Ground-state bootstrap of a soft mode with three components

On the whole of ℝ³, with ħ = 1, H = ½(p_x² + p_y² + p_z²) + V and
  V = 2(x² + y² + z²) + 0.25(x² + y² + z²)² + 3(x²y² + x²z² + y²z²) − 0.5xyz.
Bound the ground energy E₀ on both sides.

Bounds, including derived ones, are rounded outwards (lower ones down, upper ones up). Widths, growth factors and percentages come from the printed numbers, and keep two significant digits.

Expanded, V = 0.25x⁴ + 3.5x²y² + 3.5x²z² + 0.25y⁴ + 3.5y²z² + 0.25z⁴ − 0.5xyz + 2x² + 2y² + 2z². The ground state is invariant under (y, z) → (−y, −z), (x, z) → (−x, −z), (y, z) → (z, y) and (x, y) → (y, x). The partial derivatives of V are
  V_x = x³ + 7xy² + 7xz² − 0.5yz + 4x
  V_y = 7x²y + y³ + 7yz² − 0.5xz + 4y
  V_z = 7x²z + 7y²z + z³ − 0.5xy + 4z
Stationarity, ⟨[H, O]⟩ = 0, gives
  O = xp_x: ⟨p_x²⟩ = ⟨x⁴⟩ + 7⟨x²y²⟩ + 7⟨x²z²⟩ − 0.5⟨xyz⟩ + 4⟨x²⟩
So E₀ = ⟨ε⟩, with ε = 0.75x⁴ + 10.5x²y² + 10.5x²z² + 0.75y⁴ + 10.5y²z² + 0.75z⁴ − 1.25xyz + 4x² + 4y² + 4z².

Every state has ⟨O†O⟩ ≥ 0, and the ground state also has ⟨O†[H, O]⟩ ≥ 0, as O cannot lower its energy. For O = ∂_x + W, with a polynomial W, these are ⟨P⟩ ≥ 0 and ⟨N⟩ ≥ 0, where
  P = xV_x + W² − W_x, N = ½V_xx − 2WV_x + 0.5|∇W|², and likewise in the other variables.

From below:
  O = ∂_x + 2.2x − 0.1yz: P₁ = x⁴ + 7x²y² + 7x²z² + 0.01y²z² − 0.94xyz + 8.84x² − 2.2
  O = ∂_y + 2.2y − 0.1xz: P₂ = 7x²y² + 0.01x²z² + y⁴ + 7y²z² − 0.94xyz + 8.84y² − 2.2
  O = ∂_z + 2.2z − 0.1xy: P₃ = 0.01x²y² + 7x²z² + 7y²z² + z⁴ − 0.94xyz + 8.84z² − 2.2
  ε − 0.5P₁ − 0.5P₂ − 0.5P₃ = 0.25x⁴ + 3.495x²y² + 3.495x²z² + 0.25y⁴ + 3.495y²z² + 0.25z⁴ + 0.16xyz − 0.42x² − 0.42y² − 0.42z² + 3.3
This equals 3.1 + 3y²z² + 3x²z² + Σ vᵀGv, where the positive pivots of G's Gaussian elimination show that it is a sum of squares:
  v = (z², y², x², 1), G = [0.25, 0.2475, 0.2475, −0.212; 0.2475, 0.25, 0.2475, −0.21; 0.2475, 0.2475, 0.25, −0.21; −0.212, −0.21, −0.21, 0.2], pivots ≈ 0.25, 0.0050, 0.0037, 0.020
  v = (xy, z), G = [3, 0.08; 0.08, 0.004], pivots ≈ 3.0, 0.0019
Hence E₀ ≥ 3.1.

From above:
  O = ∂_x + 3x: N₄ = −6x⁴ − 42x²y² − 42x²z² + 3xyz − 22.5x² + 3.5y² + 3.5z² + 6.5
  O = ∂_y + 3y: N₅ = −42x²y² − 6y⁴ − 42y²z² + 3xyz + 3.5x² − 22.5y² + 3.5z² + 6.5
  O = ∂_z + 3z: N₆ = −42x²z² − 42y²z² − 6z⁴ + 3xyz + 3.5x² + 3.5y² − 22.5z² + 6.5
  −ε − 0.2N₄ − 0.2N₅ − 0.2N₆ = 0.45x⁴ + 6.3x²y² + 6.3x²z² + 0.45y⁴ + 6.3y²z² + 0.45z⁴ − 0.55xyz − 0.9x² − 0.9y² − 0.9z² − 3.9
This equals −4.4 + 5.42x²z² + 5.42x²y² + Σ vᵀGv:
  v = (z², y², x², 1), G = [0.45, 0.43, 0.44, −0.45; 0.43, 0.45, 0.44, −0.45; 0.44, 0.44, 0.45, −0.45805; −0.45, −0.45, −0.45805, 0.5], pivots ≈ 0.45, 0.039, 0.010, 0.033
  v = (yz, x), G = [5.44, −0.275; −0.275, 0.0161], pivots ≈ 5.4, 0.0022
Hence E₀ ≤ 4.4.

Give weight 1 to x, y and z and weight 2 to each momentum. Both conditions, for all O up to a total weight, and stationarity, for products of two such O, form a semidefinite program in the moments. Its least and greatest ⟨H⟩ bound E₀, and its duals are checked exactly. The width between the bounds is relative to the zero-point energy, E₀ − min V ≈ 3.56.

constraints | free moments | lower | upper | width | seconds
⟨V⟩ with position moments only | 4 | −0.0001 | none | — | 0.02
weight 2, without ⟨O†[H, O]⟩ ≥ 0 | 4 | 3.12 | none | — | 0.03
weight 2 (13 operators) | 5 | 3.12 | 4.35 | 0.35 | 0.05
weight 3 (32 operators) | 12 | 3.5571 | 3.581 | 0.0067 | 0.1
weight 4 (71 operators) | 21 | 3.5586147 | 3.55878 | 4.6×10⁻⁵ | 0.3
weight 5 (140 operators) | 38 | 3.55862358 | 3.55862382 | 6.7×10⁻⁸ | 1

Trial states give E₀ ≤ 3.573 (Hartree product) and E₀ ≤ 3.55862362 (24 oscillator states a variable). The bootstrap's upper bound passes the first at weight 4.

With constraints left out at weight 4, each bound's distance from the opposite end of the best interval, [3.55862358, 3.55862362], grows by the factor in brackets:

restriction | lower | upper
momenta appear in no product | 3.5531 (×620) | 4.09 (×3400)
no product of two momenta | 3.55850 (×14) | 3.55880 (×1.1)
no O above weight 2 mixes three variables | 3.558612 (×1.3) | 3.55925 (×4.0)
⟨O†O⟩ only without momenta | 3.20 (×40000) | 3.598 (×250)
⟨O†[H, O]⟩ ≥ 0 only to weight 3, stationarity kept | 3.5571 (×170) | 3.581 (×140)

The same constraints bound other means. The further columns are uncertified.

mean of | certified at weight 4 | a loose optimum at weight 2, without ⟨O†[H, O]⟩ ≥ 0 | Hartree product state
x² | [0.18920, 0.18927] | 0.23 | 0.19
x²y² | [0.03325, 0.03329] | 0 within 10⁻⁴ | 0.035
x⁴ | [0.10687, 0.10698] | 0.16 | 0.10
p_x² | [1.32928, 1.32944] | 1.08 | 1.34

The covariance of x² and y² is in [−0.002574, −0.002506], so they are anticorrelated. The variance of x is at least 0.189, so the dipole sum rule makes its polarizability at least 4 × 0.189² ≥ 0.142. A Gaussian with variances 0.19, 0.19 and 0.19 gives E₀ ≤ 3.5740, above the best upper bound by 0.43% of the zero-point energy.